Three-photon Rabi model with a Kerr term: fifth level of a sector

A doublet (σz = ±1, σ₊ = σ₋† = |↑⟩⟨↓|) couples to an untruncated oscillator a. In units of a's quantum,
H = a†a + σz + 0.25a†²a² + 0.15(a³ + a†³)(σ₊ + σ₋).
Enclose the fifth-lowest eigenvalue E among the states that H connects to |0,↓⟩ (no quanta).

Bounds are rounded outwards (lower ones down, upper ones up). Gaps and percentage errors come from the printed numbers.

a³σ₊ annihilates |0,↓⟩, and a†³σ₊ and a†³σ₋ alternately generate |0,↓⟩, |3,↑⟩, |6,↓⟩, |9,↑⟩, |12,↓⟩, …. In this chain d(n) = ⟨n|H|n⟩ and β(n) = ⟨n−1|H|n⟩², counting sites from 0.
|6j,↓⟩: d(2j) = 6j − 1 + 0.25(6j)(6j−1) = 9j² + 4.5j − 1, β(2j) = 0.0225(6j)(6j−1)(6j−2).
|6j+3,↑⟩: d(2j+1) = (6j+3) + 1 + 0.25(6j+3)(6j+2) = 9j² + 13.5j + 5.5, β(2j+1) = 0.0225(6j+3)(6j+2)(6j+1).
Thus d = −1, 5.5, 12.5, 28, 44, 68.5, 93.5, 127, … and β = 0, 0.135, 2.7, 11.34, 29.7, 61.425, 110.16, 179.55, ….

For any weight q > 0, a link can lower the energy by at most qψ(n)² + (β/q)ψ(n−1)², by a completed square. So H ≥ diag R, with R(n) = d(n) − q(n) − β(n+1)/q(n+1) and q(0) = 0. For the tail, q(2j) = 0.1(6j)(6j−1) and q(2j+1) = 0.1(6j+3)(6j+2) give
R(2j) = 9j² + 4.5j − 1 − 0.1(6j)(6j−1) − 0.225(6j+1) = 5.4j² + 3.75j − 1.225,
R(2j+1) = 9j² + 13.5j + 5.5 − 0.1(6j+3)(6j+2) − 0.225(6j+4) = 5.4j² + 9.15j + 4.
Beyond site 8, R(n) ≥ R(9) = 127 ≥ x = 43.305, so there the pivots of H − x, eliminated inwards by p(n) = d(n) − x − β(n+1)/p(n+1), are at least q(n). From q(9) = 70.2, rounding down:
p(8): 117.695 − 394.875/70.2 → 112.07
p(7): 83.695 − 273.24/112.07 → 81.256
p(6): 50.195 − 179.55/81.256 → 47.985
p(5): 25.195 − 110.16/47.985 → 22.899
p(4): 0.695 − 61.425/22.899 → −1.988
p(3): −15.305 + 29.7/1.988 → −0.366
p(2): −30.805 + 11.34/0.366 → 0.178
p(1): −37.805 − 2.7/0.178 → −52.974
p(0): −44.305 + 0.135/52.974 → −44.303
With four negative pivots, Sylvester's law of inertia allows at most four levels below x, so E ≥ 43.305.

Cutting the chain after site 8 can only raise each level (Ritz). At x = 43.307, rounding up:
p(8): 117.693 → 117.693
p(7): 83.693 − 273.24/117.693 → 81.372
p(6): 50.193 − 179.55/81.372 → 47.987
p(5): 25.193 − 110.16/47.987 → 22.898
p(4): 0.693 − 61.425/22.898 → −1.989
p(3): −15.307 + 29.7/1.989 → −0.374
p(2): −30.807 + 11.34/0.374 → −0.486
p(1): −37.807 + 2.7/0.486 → −32.251
p(0): −44.307 + 0.135/32.251 → −44.302
Five are negative, so E < 43.307.

Likewise, with more digits and enough sites to converge, for levels 1 to 6:
level | uncoupled | lower | upper
1 | −1 | −1.0214 | −1.0213
2 | 5.5 | 5.1283 | 5.1284
3 | 12.5 | 12.1452 | 12.1453
4 | 28 | 26.8879 | 26.8880
5 | 44 | 43.3058 | 43.3059
6 | 68.5 | 66.6600 | 66.6601
Levels 1 and 2 stay at least 6.14 apart.

Levels 4 to 6 have the mean spacing D ≈ 19.9. Each row is a separate certificate, whose pivots keep more digits than the worked ones.
last site kept | lower (pivots) | upper (chain cut there) | gap/D | time
4 | 43.09 | 45.72 | 0.13 | 6 ms
5 | 43.17 | 43.51 | 0.017 | 5 ms
6 | 43.296 | 43.316 | 0.0010 | 5 ms
7 | 43.30554 | 43.30615 | 3.1e-5 | 5 ms
9 | 43.30587032 | 43.30587058 | 1.3e-8 | 6 ms
10 | 43.3058704665 | 43.3058704704 | 2.0e-10 | 6 ms

The uncertified eigenvector's largest weights are 79.5% on |12,↓⟩, 10.6% on |9,↑⟩ and 9.3% on |15,↑⟩, with ⟨a†a⟩ ≈ 12.0 and ⟨σz⟩ ≈ −0.602. Second-order perturbation theory about site 4 gives 44 + 29.7/16 − 61.425/24.5 ≈ 43.349, which is too high by 0.22% of D.